The head of the 1 ← 0 band of ¹³³Cs²⁸Si

For the ⁴Σ⁻ state of ¹³³Cs²⁸Si, with electron spin ignored, let ρ = r/(3.328 Å) > 0 be the scaled bond length and z = 1 − 1/ρ. At rotational quantum number J, in cm⁻¹,

H_J = 0.06586(−d²/dρ² + J(J + 1)/ρ²) + V, V = 99300z² − 99000z³ − 68000z⁴ + 99000z⁵ + 2600000z⁶.

The constant B = 0.06586 belongs to the reduced mass 23.112 u. V was fitted to CCSD(T)/def2-TZVPP energies from 2.98 to 3.85 Å (rms error 0.3 cm⁻¹ about its unrounded minimum) and made to keep a single well outside that range; the rounded numbers define H_J.

Its eigenvalues are E(v, J), v = 0, 1, …. The R branch has lines R(J) = E(1, J + 1) − E(0, J). Find a J at which they stop rising and turn back, and prove it. All claims are about this model, not about experiment.

Bounds, including derived ones, are rounded outwards (lower ones down, upper ones up). Widths come from the rounded bounds, not all of which are printed.

An uncertified grid solution has rotational constants B₀ = 0.0656993 and B₁ = 0.0653782. With m = J + 1 the lines are then near 160.59 + 0.1310775m − 0.0003211m², highest at J ≈ 203.1. The centrifugal term −4Dm³, with D = 0.06586²/99300 = 4.37×10⁻⁸, moves this to 177.2, and the grid's own lines peak at J = 176. A proof needs opposite signs for

R(176) − R(175) = E(1, 177) − E(1, 176) − E(0, 176) + E(0, 175),
R(177) − R(176) = E(1, 178) − E(1, 177) − E(0, 177) + E(0, 176).

Upper bounds alone decide neither. Sharp lower bounds up to v = 1 need a rough one on v = 2. Sturm's theorem gives V ≥ 78900(z + 0.0035)² − 5 on z < 1. This Kratzer potential has the exact levels 78900·1.0035²·(1 − g/n²) − 5, with g = 78900/0.06586 = 1197995.75 and n = v + ½ + √(g + (J + ½)²). Hence E(2, 175) ≥ 2334.7 (n = 1111.010712), E(2, 176) ≥ 2356.7 (n = 1111.169472), E(2, 177) ≥ 2378.9 (n = 1111.329112) and E(2, 178) ≥ 2401.1 (n = 1111.489630).

At J = 177, the 2 functions ρ^(1198.8 + k) exp(−1170ρ), k = 0, 1, have Ritz values θ = 2107.254, 2257.703, rounded up. The residuals (H − θᵢ)φᵢ of the Ritz vectors have the Gram matrix

G ≈ [4.073, −0.7381; −0.7381, 15.60].

The distances to 2378.9 are d = 271.6, 121.2. Lehmann's lower bounds are the eigenvalues of the matrix form of Temple's formula,

θᵢδᵢⱼ − Gᵢⱼ/√(dᵢdⱼ) ≈ [2107.238, 0.004; 0.004, 2257.574],

namely E(0, 177) ≥ 2107.238 and E(1, 177) ≥ 2257.573.

The table's first two rows take their upper bounds from ρ^1198.8 to ρ^1199.8, times exp(−1170ρ), and each later row adds one power at either end. Widths of enclosures are relative to 2B = 0.13172, the spacing of lines near the band's origin. Bounds that are not printed are kept to 7 decimals. Lehmann's times leave out optimizing the Kratzer potential and the exponents.

lower bounds | width of E(0, 177) | width of E(1, 177) | R(176) − R(175) | R(177) − R(176) | time
Kratzer | 4920% | 13400% | [−25, 25] | [−25, 25] | 200 ms
Lehmann, 2 functions | 12% | 99% | [−0.16, 0.15] | [−0.15, 0.16] | 20 ms
Lehmann, 4 functions | 0.076% | 97% | [−0.13, 0.13] | [−0.13, 0.13] | 20 ms
Lehmann, 6 functions | 0.0038% | 0.058% | [0.00038, 0.00056] | [−0.00045, −0.00028] | 30 ms
Lehmann, 8 functions | 7.6×10⁻⁵% | 0.00076% | [0.0004673, 0.0004692] | [−0.0003693, −0.0003669] | 30 ms

Both signs are first decided with 6 functions. The last row gives

J | E(0, J) | E(1, J + 1) | R(J)
175 | [2062.7847383, 2062.7847384] | [2235.4949242, 2235.4949249] | [172.7101858, 172.7101866]
176 | [2084.9570066, 2084.9570067] | [2257.6676606, 2257.6676616] | [172.7106539, 172.7106550]
177 | [2107.2443079, 2107.2443080] | [2279.9545937, 2279.9545949] | [172.7102857, 172.7102870]

So the R branch of ¹³³Cs²⁸Si turns back at J = 176, about 12.1 cm⁻¹ above the band's origin. The rigid estimate 203.1 is 27 lines too late, and the corrected one, 177.2, is 1 line too late.

Gaps and ratios use the printed bounds unless stated. Intermediate decimals and uncertified values are each rounded from full precision.